Casimir inequalities for a spin-1 Heisenberg strip with three sites, one square and three pentagons per cell

Each cell n ∈ ℤ has spins aₙ, bₙ and cₙ of length 1 (ħ = 1), and

H = Σₙ [aₙ·bₙ + bₙ·cₙ₊₁ + aₙ·cₙ + 2 cₙ·aₙ₊₁ + cₙ·aₙ₊₂].

Bound the ground-state energy per cell, e, in exact rationals by adding angular momenta.

Bounds and percentage ranges are rounded outwards (lower ends down, upper ends up), but a fraction's decimal after ≈ is rounded to the nearest. The gap and percentages come from the printed bounds.

Averaged over n, let x = ⟨aₙ·bₙ + bₙ·cₙ₊₁⟩/2, y = ⟨aₙ·cₙ⟩, z = ⟨cₙ·aₙ₊₁⟩ and u = ⟨cₙ·aₙ₊₂⟩, so that e = 2x + y + 2z + u. A block here is two groups of spins, with one coupling inside each and one between them. The pairs in a group of total length A add up to [A(A + 1) − Σs(s + 1)]/2, and groups of lengths A ≥ B have a scalar product in [−B(A + 1), AB]. A block's lowest level, averaged over its images under the lattice's symmetries, is a linear inequality on the means, and a linear program combines these.

Single bonds give x ≥ −2, y ≥ −2, z ≥ −2 and u ≥ −2, so e ≥ −4 − 2 − 4 − 2 = −12.

Blocks of three spins:
- a₂·(c₁ + b₂) ≥ −1×(2 + 1), so x + z ≥ −3 (the last optimum had −4).
- a₃·(c₁ + b₃) ≥ −1×(2 + 1), so x + u ≥ −3 (was −4).
- c₁·(a₁ + a₂) ≥ −1×(2 + 1), so y + z ≥ −3 (was −4).
Then e = (x + z) + (x + u) + (y + z) ≥ −3 − 3 − 3 = −9. An optimal point is x = −3/2, y = −3/2, z = −3/2, u = −3/2.

Blocks of four spins:
- a₂·(c₁ + b₂ + c₂) ≥ −1×(3 + 1), so x + y + z ≥ −4 (was −9/2).
- a₃·(c₁ + c₂ + b₃) ≥ −1×(3 + 1), so x + z + u ≥ −4 (was −9/2).
Then e = (x + y + z) + (x + z + u) ≥ −4 − 4 = −8. An optimal point is x = −3/2, y = −5/4, z = −5/4, u = −5/4. Such blocks of five or six gain nothing in x, y, z and u alone.

Bring in the uncoupled p = ⟨bₙ·cₙ + bₙ·aₙ₊₁⟩/2, q = ⟨bₙ·aₙ₊₂ + cₙ·bₙ₊₁⟩/2 and r = ⟨aₙ·aₙ₊₁ + cₙ·cₙ₊₁⟩/2, which must cancel in the end:
- With c₁ + b₂ + c₂ of length 0, 1, 2 or 3, 3 a₂·(c₁ + b₂ + c₂) + c₁·b₂ + c₁·c₂ + b₂·c₂ is at least 0 − 3 = −3, −6 − 2 = −8, −9 + 0 = −9 or −12 + 3 = −9, so 3x + 3y + 3z + p + q + r ≥ −9.
- With c₂ + a₃ of length 0, 1 or 2, (c₂ + a₃)·(b₁ + c₁ + b₃ + a₄) + 5 c₂·a₃ is at least 0 − 10 = −10, −5 − 5 = −10 or −10 + 5 = −5, so 2x + 5z + 2u + 2q + 2r ≥ −10.
- With a₁ + b₁ of length 0, 1 or 2, −a₂·(a₁ + b₁) + a₁·b₁ is at least 0 − 2 = −2, −1 − 1 = −2 or −2 + 1 = −1, so x − p − r ≥ −2.
- With c₁ + a₃ of length 0, 1 or 2, −b₂·(c₁ + a₃) + c₁·a₃ is at least 0 − 2 = −2, −1 − 1 = −2 or −2 + 1 = −1, so u − p − q ≥ −2.
- With b₂ + c₂ of length 0, 1 or 2, −2 c₁·(b₂ + c₂) + b₂·c₂ is at least 0 − 2 = −2, −2 − 1 = −3 or −4 + 1 = −3, so p − 2q − 2r ≥ −3.
Then e = (1/3)(3x + 3y + 3z + p + q + r) + (8/13)(x + z + u) + (1/13)(2x + 5z + 2u + 2q + 2r) + (3/13)(x − p − r) + (3/13)(u − p − q) + (5/39)(p − 2q − 2r) ≥ −3 − 32/13 − 10/13 − 6/13 − 6/13 − 5/13 = −98/13 ≈ −7.5385. An optimal point is x = −15/13, y = −9/13, z = −22/13, u = −15/13, p = 1/13, q = 10/13, r = 10/13.

Bring in the uncoupled t = ⟨bₙ·aₙ₊₃ + cₙ·bₙ₊₂⟩/2, which must cancel in the end:
- With c₁ + c₂ + b₃ of length 0, 1, 2 or 3, 3 a₃·(c₁ + c₂ + b₃) + c₁·c₂ + c₁·b₃ + c₂·b₃ is at least 0 − 3 = −3, −6 − 2 = −8, −9 + 0 = −9 or −12 + 3 = −9, so 3x + 3z + 3u + q + r + t ≥ −9.
- With c₁ + a₂ of length 0, 1 or 2, −b₁·(c₁ + a₂) + c₁·a₂ is at least 0 − 2 = −2, −1 − 1 = −2 or −2 + 1 = −1, so z − 2p ≥ −2.
- c₁·b₃ ≤ 1×1, so t ≤ 1.
Then e = (1/3)(3x + 3y + 3z + p + q + r) + (2/7)(3x + 3z + 3u + q + r + t) + (1/7)(x − p − r) + (1/7)(z − 2p) + (1/7)(u − p − q) + (5/21)(p − 2q − 2r) − (2/7)t ≥ −3 − 18/7 − 2/7 − 2/7 − 2/7 − 5/7 − 2/7 = −52/7 ≈ −7.4286. An optimal point is x = −1, y = −6/7, z = −12/7, u = −8/7, p = 1/7, q = 5/7, r = 6/7, t = 1.

All two-group blocks of up to six among nine consecutive spins (ordered a₁, b₁, c₁, a₂, …), with 17 unknowns, give e ≥ −1762/245 ≈ −7.1918 from 12 inequalities, a separate certificate that is not printed. The uncoupled p, q, r and t were picked with hindsight, by trying subsets of the means in this program's certificate.

From above, take products of blocks in which two groups at full length are coupled to their least total spin. The projection theorem gives the moments, and a bond between blocks has their product. Periods of 1, 2 and 3 cells were searched.
- Single spins, repeated every cell: point a₁ up and b₁, c₁ down. Then x = (−1 + 1)/2 = 0, y = −1, z = −1 and u = −1, so e ≤ −4.
- Pairs: nothing lower was found.
- Up to five spins, repeated every three cells: couple c₂ + c₃ (spin 2) with a₃ + a₄ (spin 2) to a singlet, so that, for example, ⟨c₂·a₃⟩ = −3/2; likewise b₃ + a₅ with c₄ + b₅; point b₁ up. Then x = (4×0 − 2×3/2)/6 = −1/2, y = (2×0 − 3/2)/3 = −1/2, z = −3/2 and u = (2×0 − 3/2)/3 = −1/2, so e ≤ −5.

Numerically, locally translation-invariant density matrices on 7 spins certify e ≥ −6.790 (0.4 s for the best cluster tried), and a matrix-product state of bond dimension 32 certifies e ≤ −6.275 (3 s). The gap between the rational bounds −1762/245 (from all two-group blocks) and −5 is 2.19, about 35% of |e| ≈ 6.275. By the numerical bounds, the rational lower bound's own error is 18 to 42% of that gap.

The matrix-product state has x = −1.065, y = −0.516, z = −1.470, u = −0.689, p = −0.048, q = 0.644, r = 0.521 and t = 0.511 (uncertified). Its excess over −52/7, which includes its own error, is the sum of each inequality's slack times its multiplier:

inequality | slack | multiplier | product
3x + 3y + 3z + p + q + r ≥ −9 | 0.964 | 1/3 | 0.321
3x + 3z + 3u + q + r + t ≥ −9 | 1.004 | 2/7 | 0.287
x − p − r ≥ −2 | 0.462 | 1/7 | 0.066
z − 2p ≥ −2 | 0.626 | 1/7 | 0.089
u − p − q ≥ −2 | 0.715 | 1/7 | 0.102
p − 2q − 2r ≥ −3 | 0.622 | 5/21 | 0.148
t ≤ 1 | 0.489 | 2/7 | 0.140

These products, from the rounded means, add up to 1.153.

With coupling J on the x, y and u bonds, e = 2Jx + Jy + 2z + Ju. Keep to coupled pairs. Other blocks then matter too:
- b₁·(a₁ + c₂) ≥ −1×(2 + 1), so x ≥ −3/2.
- a₃·(c₁ + c₂ + b₃ + c₃) ≥ −1×(4 + 1), so x + y + z + u ≥ −5.
- a₃·(c₁ + b₃ + c₃) ≥ −1×(3 + 1), so x + y + u ≥ −4.

J | optimal x, y, z, u | e ≥
0 to 1 | −1, −1, −2, −1 | −4 − 4J
1 to 2 | −3/2, −1, −3/2, −1 | −3 − 5J
2 to 8 | −3/2, −1, −1, −3/2 | −2 − (11/2)J